Bound states of a network with six attractive vertices and two leads

The wires are AB, BC, BE, CD, DF, FH, GJ of length 1; BK, DG, HI, JK of length 2. Half-infinite leads start at F and J. A continuous ψ has the energy ∫ψ′² + Σαψ(vertex)², with α = −1 at A, C, E, F, G and K; α = 0 at B, D and J; α = 2 at H and I. Count the levels λ = −κ² below the continuum, and bound them.

Bounds on λ and κ are rounded outwards (lower ones down, upper ones up), and for the supersolution κ coth κℓ is rounded down and κ/sinh κℓ up. Percentages and factors come from the printed bounds, and are rounded up.

For given vertex values, named after the vertices, the least energy is approached with ψ linear on the wires and nearly constant on the leads:

7B²/2 + C² + 5D²/2 + F² + G²/2 + 7H²/2 + 5I²/2 + 3J²/2 − 2AB − 2BC − 2BE − BK − 2CD − 2DF − DG − 2FH − 2GJ − HI − JK
= (5/2)(I − H/5)² + (17/5)(H − 5F/17)² + (12/17)(F − 17D/12)² + (C − B − D)² + (1/12)(D − 12B − 6G)² − (5/2)(G + 12B/5 + 2J/5)² + (19/10)(J + 24B/19 − 5K/19)² − (5/38)(K − B)² + 2(B − A/2 − E/2)² − (1/2)(A + E)².

With three negative squares, there are exactly three negative levels. Only ten squares appear, so there is also a bounded solution at exactly zero energy.

Cutting every wire at its midpoint lowers all levels, and forcing ψ = 0 at a vertex's neighbours raises the lowest. Either way, each attractive vertex is left at the centre of a star, whose κ solves one equation.

vertex | cut star | pinned star
A, E | κ[tanh(κ/2)] = 1, κ ≤ 1.544 | unbound: Σ1/ℓ = 1 ≥ 1
C | κ[2 tanh(κ/2)] = 1, κ ≤ 1.044 | unbound: Σ1/ℓ = 2 ≥ 1
F | κ[1 + 2 tanh(κ/2)] = 1, κ ≤ 0.624 | unbound: Σ1/ℓ = 2 ≥ 1
G | κ[tanh(κ/2) + tanh(κ)] = 1, κ ≤ 0.888 | unbound: Σ1/ℓ = 3/2 ≥ 1
K | κ[2 tanh(κ)] = 1, κ ≤ 0.772 | unbound: Σ1/ℓ = 1 ≥ 1

So λ₁ ≥ −2.39. No pinned star binds, though the network does.

For given vertex values, the least energy plus κ²∫ψ² is a quadratic form. Its matrix Q has the diagonal α + κ×(leads) + Σκ coth κℓ and the off-diagonals −κ/sinh κℓ. At κ = 1.02, (κ coth κℓ, κ/sinh κℓ) is (1.324, 0.846) for ℓ = 1; (1.055, 0.270) for ℓ = 2. Rounded down and applied to (102, 39, 24, 7, 102, 3, 3, 1, 1, 2, 10), Q gives

A: 0.324×102 − 0.846×39 = 0.054
B: 5.027×39 − 0.846×(102 + 24 + 102) − 0.270×10 = 0.465
C: 1.648×24 − 0.846×(39 + 7) = 0.636
D: 3.703×7 − 0.846×(24 + 3) − 0.270×3 = 2.269
E: 0.324×102 − 0.846×39 = 0.054
F: 2.668×3 − 0.846×(7 + 1) = 1.236
G: 1.379×3 − 0.270×7 − 0.846×2 = 0.555
H: 4.379×1 − 0.846×3 − 0.270×1 = 1.571
I: 3.055×1 − 0.270×1 = 2.785
J: 3.399×2 − 0.846×3 − 0.270×10 = 1.56
K: 1.110×10 − 0.270×(39 + 2) = 0.03

Such a positive vector with no negative row (a supersolution) makes Q positive semidefinite, so λ₁ ≥ −1.0404. In general Q has one negative pivot for each level below −κ². Take the pivots from A to K.

At κ = 1.016 they are 0.323, 2.80, 1.39, 3.18, 0.011, 2.28, 1.33, 4.06, 3.03, 2.85, 0.055, and at 1.015 the negative one is K's −0.20, so −1.0323 ≤ λ₁ ≤ −1.0302.
At κ = 0.479 they are 0.075, −8.43, 1.26, 2.06, 0.172, 1.17, 0.592, 2.88, 2.58, 0.605, 0.0022, and at 0.478 the negative ones are B's −8.5 and K's −0.0023, so −0.22945 ≤ λ₂ ≤ −0.22848.
At κ = 0.136 they are 0.0062, −158, 1.02, 1.55, 0.012, 0.505, 0.160, −0.917, 2.78, 10.6, 0.00061, and at 0.135 the negative ones are B's −160, H's −0.96 and K's −0.00052, so −0.01850 ≤ λ₃ ≤ −0.01822.

Against those upper bounds, κ² of the deepest cut stars overstates the binding energies by at most a factor of 2.4, a factor of 11 and a factor of 60, and the supersolution, with κ set just above the numerical ground state's, overstates the first by at most 1.00%.